A quantum dot of 24 unit cubes in three layers

Layer 1:
· A B C ·
D E F G ·
H I J K L
· M N · ·

Layer 2:
· · O · ·
· P Q · ·
R S T · ·
· U · · ·

Layer 3:
· · V · ·
· · W · ·
· · X · ·
· · · · ·

Layers are stacked along z, with x to the right and y up the page. Bound the lowest eigenvalue λ of the continuum −∇² in the union of A to X, with ψ = 0 on its surface. How is the kinetic energy shared between the directions?

Bounds, including the ranges in percent, are rounded outwards (lower ones down, upper ones up). Gaps and those ranges come from the printed bounds.

Enlarging the dot lowers λ, so the enclosing 5×4×3 box gives λ ≥ π²(1/25 + 1/16 + 1/9) ≥ 2.108. The ball of the same volume 24, with a radius just under 1.7895, lies lower too (Faber–Krahn), so λ ≥ π²/1.7895² ≥ 3.082. Along a wall-to-wall chord of length ℓ, the kinetic energy is at least π²/ℓ² per unit probability. Summed over the axis-parallel chords through a point, 1/ℓ² is 1/25 + 1/16 + 1/9 = 769/3600 in J; 1/16 + 1/16 + 1/9 = 17/72 in F; 1/16 + 1/9 + 1/9 = 41/144 in B; 1/9 + 1/9 + 1/9 = 1/3 in T; 1/25 + 1/16 + 1/4 = 141/400 in I; 1/16 + 1/16 + 1/4 = 3/8 in E; and no less in A, C, D, G, H, K, L, M, N, O, P, Q, R, S, U, V, W and X. So λ ≥ 769π²/3600 ≥ 2.108.

A plane section, which costs at least its own lowest level (certified separately), can replace two of the chords. Each cube then pays for its section and for the chord normal to it.

normal | sections and their lower bounds | a cheapest cube | λ ≥
x | BFJNOQTVWX 2.17; AEIMPSU 3.49; DHR 9.58; CGK 10.96; L 19.73 | J: 2.17 + π²/25 | 2.56
y | HIJKLRSTX 3.40; DEFGPQW 4.30; ABCOV 8.00; MNU 9.58 | I: 3.40 + π²/16 | 4.01
z | ABCDEFGHIJKLMN 1.63; OPQRSTU 4.16; VWX 10.96 | B: 1.63 + π²/9 | 2.72

The inscribed 2×2×2 box EFIJPQST gives λ ≤ 3π²/4 ≤ 7.403. A better trial state mixes the normalized ground states of four boxes, each extended by zero: u₁ on EFIJPQST (2×2×2, level 7.403), u₂ on ABCEFGIJK (3×3×1, level 12.07), u₃ on BFJOQTVWX (1×3×3, level 12.07) and u₄ on HIJRST (3×1×2, level 13.44). Where they overlap, (∫uᵢuⱼ, ∫∇uᵢ·∇uⱼ) is (0.394, 1.84) for u₁u₂ and u₁u₃; (0.486, 2.94) for u₁u₄; (0.256, 0.844) for u₂u₃; (0.130, 0.481) for u₂u₄; (0.103, 0.342) for u₃u₄. These are rounded to the safe side, and ψ = 10u₁ + 2u₂ + 2u₃ + u₄ has ∫ψ² ≥ 153.22 and ∫|∇ψ|² ≤ 1066.344, so λ ≤ 6.960.

Hersch's method gives each shared face its own number p, and adds p∫ψ² over that face to the energy on one side and −p∫ψ² on the other, which changes nothing in total. Each cube then separates into intervals with these Robin coefficients at their ends (∞ at walls), and λ is at least the lowest cube's level. The table gives each interval's two coefficients and its ground state, with rounded constants and coordinates measured within the cube, and adds up the exact levels, each rounded down.

cube | x ends: ground state | y | z | level ≥
A | (∞, −0.8): sin(0.759x) | (−2.3, ∞): sinh(2.25(1−y)) | (∞, ∞): sin(πz) | 0.57 − 5.06 + 9.86 = 5.37
B | (0.8, 2.2): cos(1.48x − 0.50) | (−1.3, ∞): sinh(0.978(1−y)) | (∞, 1): sin(2.03z) | 2.17 − 0.96 + 4.11 = 5.32
C | (−2.2, ∞): sinh(2.14(1−x)) | (−0.9, ∞): sin(0.542(1−y)) | (∞, ∞): sin(πz) | −4.58 + 0.29 + 9.86 = 5.57
D | (∞, −2.2): sinh(2.14x) | (−1, ∞): (1−y) | (∞, ∞): sin(πz) | −4.58 + 9.86 = 5.28
E | (2.2, −0.1): sin(1.03x + 0.44) | (−0.2, 2.3): sin(0.969(1−y) + 0.40) | (∞, 0.4): sin(1.79z) | 1.07 + 0.93 + 3.20 = 5.20
F | (0.1, 2.3): sin(1.18(1−x) + 0.47) | (0, 1.3): cos(0.943y) | (∞, 0.3): sin(1.74z) | 1.39 + 0.88 + 3.03 = 5.30
G | (−2.3, ∞): sinh(2.25(1−x)) | (0, 0.9): cos(0.827y) | (∞, ∞): sin(πz) | −5.06 + 0.68 + 9.86 = 5.48
H | (∞, −1.7): sinh(1.55x) | (∞, 1): sin(2.03y) | (∞, 0.8): sin(1.96z) | −2.42 + 4.11 + 3.83 = 5.52
I | (1.7, 0.3): cos(1.20x − 0.96) | (1.7, 0.2): cos(1.15y − 0.98) | (∞, 0): sin(πz/2) | 1.44 + 1.31 + 2.46 = 5.21
J | (−0.3, 2.6): sin(0.916(1−x) + 0.34) | (2.2, 0): cos(1.11(1−y)) | (∞, 0.4): sin(1.79z) | 0.83 + 1.22 + 3.20 = 5.25
K | (−2.6, 3.8): sinh(2.59(1−x) + 0.83) | (∞, 0): sin(πy/2) | (∞, ∞): sin(πz) | −6.74 + 2.46 + 9.86 = 5.58
L | (−3.8, ∞): sinh(3.80(1−x)) | (∞, ∞): sin(πy) | (∞, ∞): sin(πz) | −14.42 + 9.86 + 9.86 = 5.30
M | (∞, 1): sin(2.03x) | (∞, −1.7): sinh(1.55y) | (∞, 0.7): sin(1.92z) | 4.11 − 2.42 + 3.68 = 5.37
N | (−1, ∞): (1−x) | (∞, −2.2): sinh(2.14y) | (∞, ∞): sin(πz) | −4.58 + 9.86 = 5.28
O | (∞, ∞): sin(πx) | (−2, ∞): sinh(1.92(1−y)) | (−1, 1.6): sinh(0.917(1−z) + 0.65) | 9.86 − 3.67 − 0.85 = 5.34
P | (∞, −0.5): sin(1.17x) | (−0.1, ∞): sin(1.50(1−y)) | (−0.4, ∞): sin(1.26(1−z)) | 1.35 + 2.26 + 1.59 = 5.20
Q | (0.5, ∞): sin(1.84(1−x)) | (0, 2): cos(1.08y) | (−0.3, 2.4): sin(0.891(1−z) + 0.36) | 3.37 + 1.15 + 0.79 = 5.31
R | (∞, −2.3): sinh(2.25x) | (∞, ∞): sin(πy) | (−0.8, ∞): sin(0.759(1−z)) | −5.06 + 9.86 + 0.57 = 5.37
S | (2.3, 0.1): sin(1.18x + 0.47) | (2.3, 0.1): sin(1.18y + 0.47) | (0, ∞): cos(πz/2) | 1.39 + 1.39 + 2.46 = 5.24
T | (−0.1, ∞): sin(1.50(1−x)) | (∞, 0): sin(πy/2) | (−0.4, 2.6): sin(0.810(1−z) + 0.30) | 2.26 + 2.46 + 0.65 = 5.37
U | (∞, ∞): sin(πx) | (∞, −2.3): sinh(2.25y) | (−0.7, ∞): sin(0.921(1−z)) | 9.86 − 5.06 + 0.84 = 5.64
V | (∞, ∞): sin(πx) | (−1.7, ∞): sinh(1.55(1−y)) | (−1.6, ∞): sinh(1.43(1−z)) | 9.86 − 2.42 − 2.04 = 5.40
W | (∞, ∞): sin(πx) | (0.2, 1.7): cos(1.15y − 0.17) | (−2.4, ∞): sinh(2.36(1−z)) | 9.86 + 1.31 − 5.56 = 5.61
X | (∞, ∞): sin(πx) | (∞, −0.2): sin(1.43y) | (−2.6, ∞): sinh(2.57(1−z)) | 9.86 + 2.05 − 6.61 = 5.30

Hence λ ≥ 5.20, set by E and P, which beats the planes' 4.01. Subdividing tightens this. Each row below uses the optimal p on its grid for the lower bound, and Rayleigh–Ritz with piecewise triquadratic functions for the upper one. Graded parts grow as 1:3:5 from both ends.

parts per side | numbers p | functions | lower | upper | gap/upper | time
1 | 38 | 79 | 5.29 | 6.00 | 12% | 10 ms
2 equal | 440 | 1039 | 5.46 | 5.88 | 7.1% | 70 ms
4 equal | 4064 | 10207 | 5.62 | 5.83 | 3.6% | 1.3 s
4 graded | 4064 | 10207 | 5.68 | 5.82 | 2.4% | 1.3 s
6 graded | 14328 | 36719 | 5.736 | 5.806 | 1.2% | 14 s

Let T be the ground state's kinetic energy along one axis. Multiplying that term by t is the same as dividing lengths along the axis by √t, and the new level is at most 5.806 + (t − 1)T.

axis | t | lower | upper | hence
x | 0.64 | 4.96 | 5.09 | T ≤ 2.35
x | 1.44 | 6.39 | 6.56 | T ≥ 1.32
y | 0.64 | 5.14 | 5.26 | T ≤ 1.85
y | 1.44 | 6.25 | 6.41 | T ≥ 1.00
z | 0.64 | 4.70 | 4.83 | T ≤ 3.08
z | 1.44 | 6.72 | 6.87 | T ≥ 2.07

With 5.736 ≤ λ ≤ 5.806, T is 22% to 41% of λ along x (the best trial state has 31.5%), 17% to 33% of λ along y (the best trial state has 24.8%) and 35% to 54% of λ along z (the best trial state has 43.7%).